Ground-state conditions on ⟨XX + YY⟩ for the spin-1/2 XXZ model in a field on a bond-depleted body-centred cubic lattice, J = (0.5, 1, 0.4, 0.5), Δ = 2, h = 5

Spins 1/2 with Pauli matrices X, Y, Z sit on an infinite body-centred cubic lattice with 3/8 of its bonds removed. Its 3D cell has two sites (A, B), and B(−1,−1,−1) is B shifted by (−1,−1,−1) cells. Each cell's five bonds form four symmetry classes:
class 1, J₁ = 0.5: A–B (making dimers)
class 2, J₂ = 1: A–B(−1,−1,−1) (making dimers)
class 3, J₃ = 0.4: A–A(1,0,0), A–A(0,1,0) (making sheets)
class 4, J₄ = 0.5: A–B(0,0,−1) (making dimers)
H = Σ J (XᵢXⱼ + YᵢYⱼ + Δ ZᵢZⱼ) − h Σ Zᵢ counts each bond once, with Δ = 2 and h = 5. Bound t₃, the mean of ⟨XX + YY⟩ over the class-3 bonds, from both sides, for every periodic state that has the least energy per site, e.

Bounds and ranges are rounded outwards (lower ends down, upper ends up), and a tiny safety margin can shift even round values. Widths and percentages come from the printed numbers.

Let t₁, t₂, t₃, t₄ be the means of ⟨XX + YY⟩ over each class, z₁, z₂, z₃, z₄ those of ⟨ZZ⟩ over each class and m(A), m(B) those of ⟨Z⟩ over each letter's sites. Then e = 0.25 t₁ + 0.5 t₂ + 0.4 t₃ + 0.25 t₄ + 0.5 z₁ + z₂ + 0.8 z₃ + 0.5 z₄ − 2.5 m(A) − 2.5 m(B). Averaged over spin rotations about z, a bond has ⟨XX⟩ = ⟨YY⟩ = t/2. A ground state is stationary, ⟨[H, O]⟩ = 0 for any local O. It is also stable, ⟨P†[H, P]⟩ ≥ 0, as no local operator P can lower its energy (Bratteli–Kishimoto–Robinson). Both conditions are linear in the state, so they survive averaging over symmetries.

Call A site 0 and its neighbours B, B(−1,−1,−1), A(1,0,0), A(−1,0,0), A(0,1,0), A(0,−1,0), B(0,0,−1) sites 1 to 7. Then
  [H, X₀]/2i = −5Y₀ + Y₀Z₁ + 2Y₀Z₂ + 0.8 Y₀Z₃ + 0.8 Y₀Z₄ + 0.8 Y₀Z₅ + 0.8 Y₀Z₆ + Y₀Z₇ − 0.5 Z₀Y₁ − Z₀Y₂ − 0.4 Z₀Y₃ − 0.4 Z₀Y₄ − 0.4 Z₀Y₅ − 0.4 Z₀Y₆ − 0.5 Z₀Y₇
  [H, Y₀]/2i = 5X₀ − X₀Z₁ − 2X₀Z₂ − 0.8 X₀Z₃ − 0.8 X₀Z₄ − 0.8 X₀Z₅ − 0.8 X₀Z₆ − X₀Z₇ + 0.5 Z₀X₁ + Z₀X₂ + 0.4 Z₀X₃ + 0.4 Z₀X₄ + 0.4 Z₀X₅ + 0.4 Z₀X₆ + 0.5 Z₀X₇
For P = aX₀ + ibY₀, stability reads a²(5m(A) − z₁ − 2z₂ − 3.2 z₃ − z₄ − 0.25 t₁ − 0.5 t₂ − 0.8 t₃ − 0.25 t₄) + 2ab(−5 + 4m(B) + 3.2 m(A)) + b²(5m(A) − z₁ − 2z₂ − 3.2 z₃ − z₄ − 0.25 t₁ − 0.5 t₂ − 0.8 t₃ − 0.25 t₄) ≥ 0 for all real a and b. In particular a = ±b gives 16.4 m(A) − 2z₁ − 4z₂ − 6.4 z₃ − 2z₄ − 0.5 t₁ − t₂ − 1.6 t₃ − 0.5 t₄ − 10 + 8m(B) ≥ 0 and 3.6 m(A) − 2z₁ − 4z₂ − 6.4 z₃ − 2z₄ − 0.5 t₁ − t₂ − 1.6 t₃ − 0.5 t₄ + 10 − 8m(B) ≥ 0.

Any state bounds e from above. These repeat a unit along the given cell vectors, perhaps with commuting or disjoint gates on top, so that interval arithmetic can evaluate them on the infinite lattice.
optimized unit | repeated by | e ≤
four unentangled spins | (1,1,0) (1,−1,0) (0,0,1) | −3.3051
four spins with 10 commuting gates exp(−iθSᶻSᶻ), one a bond, in local axes | (1,1,0) (1,−1,0) (0,0,1) | −3.4669
one 12-site cluster | (2,1,−1) (1,0,1) (0,2,0) | −3.4339
one 12-site cluster joined by three 4-site gates | (2,1,−1) (1,0,1) (0,2,0) | −3.4785

The matrix ⟨P†Q⟩ over any list of operators is positive semidefinite in every state. A ground state averaged over symmetries keeps its energy, so entries can be equated under translations and 2 point operations, and many vanish or coincide by spin symmetries and time reversal. Optimizing over the remaining entries, or moments, is a semidefinite program, whose dual certificate is verified in interval arithmetic. Lists are centred on A and B, with 1 included, and reach is the sum of an operator's sites' distances from the centre, in bonds. This positivity uses X, Y, Z to reach 2 (90+60); H's own bond strings to reach 1 (21+9); other Pauli strings on bonds to reach 1 (42+18). Stability uses X, Y, Z to reach 1 (24+12); bond strings to reach 1 (63+27). The equations come from those short products O of two listed operators whose commutator needs no new moment. Each row minimizes and maximizes t₃, and also e where no trial energy is assumed.
row | constraints | moments | equations | t₃ | width, of the possible 4 | e | seconds for t₃
1 | positivity, and e at most the unentangled state's | 602 | 0 | −1.183 to 0.510 | 42% | ≥ −3.7451 | 0.7
2 | positivity, and e at most the best trial state's | 602 | 0 | −1.162 to 0.177 | 33% | ≥ −3.7451 | 0.7
3 | positivity and stationarity, with no trial state | 602 | 17 | −1.185 to 1.185 | 59% | −3.7444 to 7.8001 | 0.5
4 | row 3, and stability for P on one site | 602 | 17 | −1.172 to 1.023 | 55% | −3.7444 to −2.3635 | 0.7
5 | row 3, and stability for sums of one-site operators | 602 | 17 | −1.164 to 0.617 | 45% | −3.7444 to −2.4632 | 0.9
6 | row 5, with bond strings in those sums | 1244 | 61 | −1.160 to 0.606 | 44% | −3.7444 to −2.6010 | 5
7 | row 6 without stationarity | 1244 | 0 | −1.167 to 0.608 | 44% | −3.7451 to −2.5977 | 4
8 | row 6, and e at most the best trial state's | 1244 | 61 | −1.143 to 0.177 | 33% | ≥ −3.7444 | 5
9 | row 8 with longer lists | 2597 | 61 | −1.134 to 0.101 | 31% | ≥ −3.7250 | 25

Row 9 takes H's own bond strings to reach 3 (111+63) for positivity. The trial energy alone (row 2) leaves a window of 1.339, stability and stationarity alone (row 6) leave 1.766, and together (row 8) they leave 1.32. With no wavefunction at all, the conditions prove e ≤ −2.6010, which is weaker than even the unentangled state.

The rows' certificates aren't printed. Row 9 gives the best lower bound on e, and a trial state the best upper one. So −3.7250 ≤ e ≤ −3.4785, which is 0.1734 to 0.4199 below the unentangled state's −3.3051. Diagonalizing 16 sites with periods (2,2,0) (1,−1,1) (1,−1,−1) gives an uncertified −3.5897.
The result is −1.134 ≤ t₃ ≤ 0.101, from row 9. The unentangled state has −0.070, and the best trial state has −0.189. Row 8 also bounds other symmetry-averaged means:
mean | proved range
t₁ | −1.074 to 0.476
t₂ | −1.230 to −0.140
t₄ | −1.069 to 0.301
XX on A–B(−1,0,0) (2 steps apart) | −0.365 to 0.486
XX on A–A(1,1,0) (2 steps apart) | −0.377 to 0.721
XX on A–B(−1,−1,0) (3 steps apart) | −0.666 to 0.606

At other fields, row 6 needs no trial state to give:
h | t₃ | e | width of e's range, relative to its lower end
2 | −1.150 to 0.694 | −3.1134 to −1.3900 | 55%
3 | −1.167 to 0.677 | −3.1952 to −1.6617 | 48%
4 | −1.164 to 0.652 | −3.3947 to −1.9742 | 42%
6 | −1.130 to 0.525 | −4.2115 to −3.3917 | 19%
7 | −1.042 to 0.372 | −4.7828 to −4.2499 | 11%
9 | −0.731 to 0.001 | −6.2743 to −6.1999 | 1.2%